Lowest energy at 3 flux quanta per cell in a rectangular lattice with plane group pg

A spinless charge in the infinite plane has H = (−i∇ − A)² + V, with

V = 0.1 C₁ + 0.1 C₂ − 0.1 C₃
C₁ = cos x
C₂ = sin x sin y
C₃ = sin 2y

The coordinates are the phases bᵢ·r of the cell's reciprocal basis, so ∇² = ∂x² + 0.5∂y², with energies in units of ħ²b₁²/2m. Reciprocal vectors G = (h, j) have integer entries, and |G|² = h² + 0.5j². Lengths are in units of 1/b₁. The field B = curl A is uniform, and B times the cell's area is 2π × 3. Bound the bottom E₀ of the spectrum.

Bounds are rounded outwards (lower ones down, upper ones up) unless marked ≈, and the factors exp(−X/2) and √(1 − exp(−X)) below are rounded up. Percentages come from the printed numbers.

The cell's area is 4π²/√0.5, so B ≈ 0.33761862, and without V the Landau levels are (2n + 1)B. Term by term V ≥ −(0.1×1 + 0.1×1 + 0.1×1) = −0.3, and subdividing the cell proves V ≥ v = −0.225. Hence E₀ ≥ B + v ≥ 0.1126. By the diamagnetic inequality, E₀ is also at least its value with no field, which plane waves put above −0.0092. To mix the two, let K = (−i∇ − A)² ≥ B and write H = 0.9K + (0.1K + V). The bracket is at least the bottom of −0.1∇² + V, which plane waves put above −0.0724. So E₀ ≥ 0.9B − 0.0724 ≥ 0.2314, better than either.

Let P project on the lowest Landau level. It turns a wave exp(iG·r) into exp(−X/2) times a unitary, with X = |G|²/2B. These are the waves of V and V²:

wave | G² | sum of coefficients' sizes ≤ | X | exp(−X/2) ≤
C₁ | 1 | 1 | 1.481 | 0.477
C₂ | 1.5 | 1 | 2.221 | 0.330
C₃ | 2 | 1 | 2.962 | 0.228
C₄ = sin x cos y | 1.5 | 1 | 2.22 | 0.330
C₅ = cos 2y | 2 | 1 | 2.96 | 0.228
C₆ = cos x sin 2y | 3 | 1 | 4.44 | 0.109
C₇ = cos 2x | 4 | 1 | 5.92 | 0.052
C₈ = sin 2x sin y | 4.5 | 1 | 6.66 | 0.036
C₉ = sin x cos 3y | 5.5 | 1 | 8.145 | 0.018
C₁₀ = cos 2x cos 2y | 6 | 1 | 8.89 | 0.012
C₁₁ = cos 4y | 8 | 1 | 11.8 | 0.003

So ‖PVP‖ ≤ 0.1×0.477 + 0.1×0.33 + 0.1×0.228 = 0.1035. Each wave leaks out of the level with amplitude √(1 − exp(−X)), so the squared coupling to higher levels is at most (0.1×0.879 + 0.1×0.945 + 0.1×0.974)² ≤ 0.0783. It's also at most ‖PV²P‖, and
V² = 0.0125 − 0.01 C₄ − 0.0025 C₅ − 0.02 C₆ + 0.0025 C₇ + 0.01 C₈ + 0.01 C₉ + 0.0025 C₁₀ − 0.005 C₁₁
makes that at most 0.0125 + 0.01×0.33 + 0.0025×0.228 + 0.02×0.109 + 0.0025×0.052 + 0.01×0.036 + 0.01×0.018 + 0.0025×0.012 + 0.005×0.003 ≤ 0.0193. The two blocks of H are at least B − 0.1035 ≥ 0.23411 and 3B + v ≥ 0.78785. The 2×2 matrix with that diagonal and squared coupling 0.0193 gives E₀ ≥ 0.2012, which is no improvement. From above, the level's Gaussian state damps each wave by exp(−X). Centred at (5/6, 4/3)π, where C₁ ≈ −0.866, C₂ ≈ −0.433 and C₃ ≈ 0.866, it gives E₀ ≤ 0.3088.

The unitaries for (1, 0) and (0, 1) commute up to exp(±2πi × 1/3), so they reduce to 3×3 clock and shift matrices, times phases exp(iθ₁) and exp(iθ₂). Now let P keep N levels. At each θ, Ritz's method gives an upper bound. Any E < (2N + 1)B + v is a lower one if no eigenvalue falls below it on subtracting [PV²P − (PVP)²]/[(2N + 1)B + v − E] (Schur). The best state's energy is stationary in θ, so a grid of half-spacing δ misses it by at most ½Σ|V(G)|(|h| + |j|)²δ² ≈ 0.450δ², an allowance that the lower bounds include.

N | (2N + 1)B + v | E₀ ≥ | E₀ ≤ | width/(B − E₀) | allowance for θ | time
1 | 0.79 | 0.2633 | 0.2811 | 29% | 0.00017 | 0.8 s
2 | 1.46 | 0.2729 | 0.2805 | 12% | 0.00017 | 0.9 s
4 | 2.81 | 0.2755 | 0.2767 | 1.9% | 1.9×10⁻⁵ | 1.4 s
8 | 5.51 | 0.275750 | 0.275767 | 0.027% | 2.1×10⁻⁶ | 2.5 s
20 | 13.62 | 0.2757520 | 0.2757542 | 0.0036% | 2.1×10⁻⁶ | 7.5 s

So 0.2757520 ≤ E₀ ≤ 0.2757542, and the lattice lowers the energy by between 0.0618644 and 0.0618667. The lowest level's upper bound alone finds 91% of the proved 0.0618644. At other fields:

flux quanta | B | E₀ | B − E₀
0 | 0 | [−0.0092, −0.0091] | [0.0091, 0.0092]
2 | 0.22508 | [0.1731, 0.1732] | [0.0518, 0.0520]
3 | 0.33761862 | [0.2757520, 0.2757542] | [0.0618644, 0.0618667]
6 | 0.67524 | [0.5813, 0.5814] | [0.0938, 0.0940]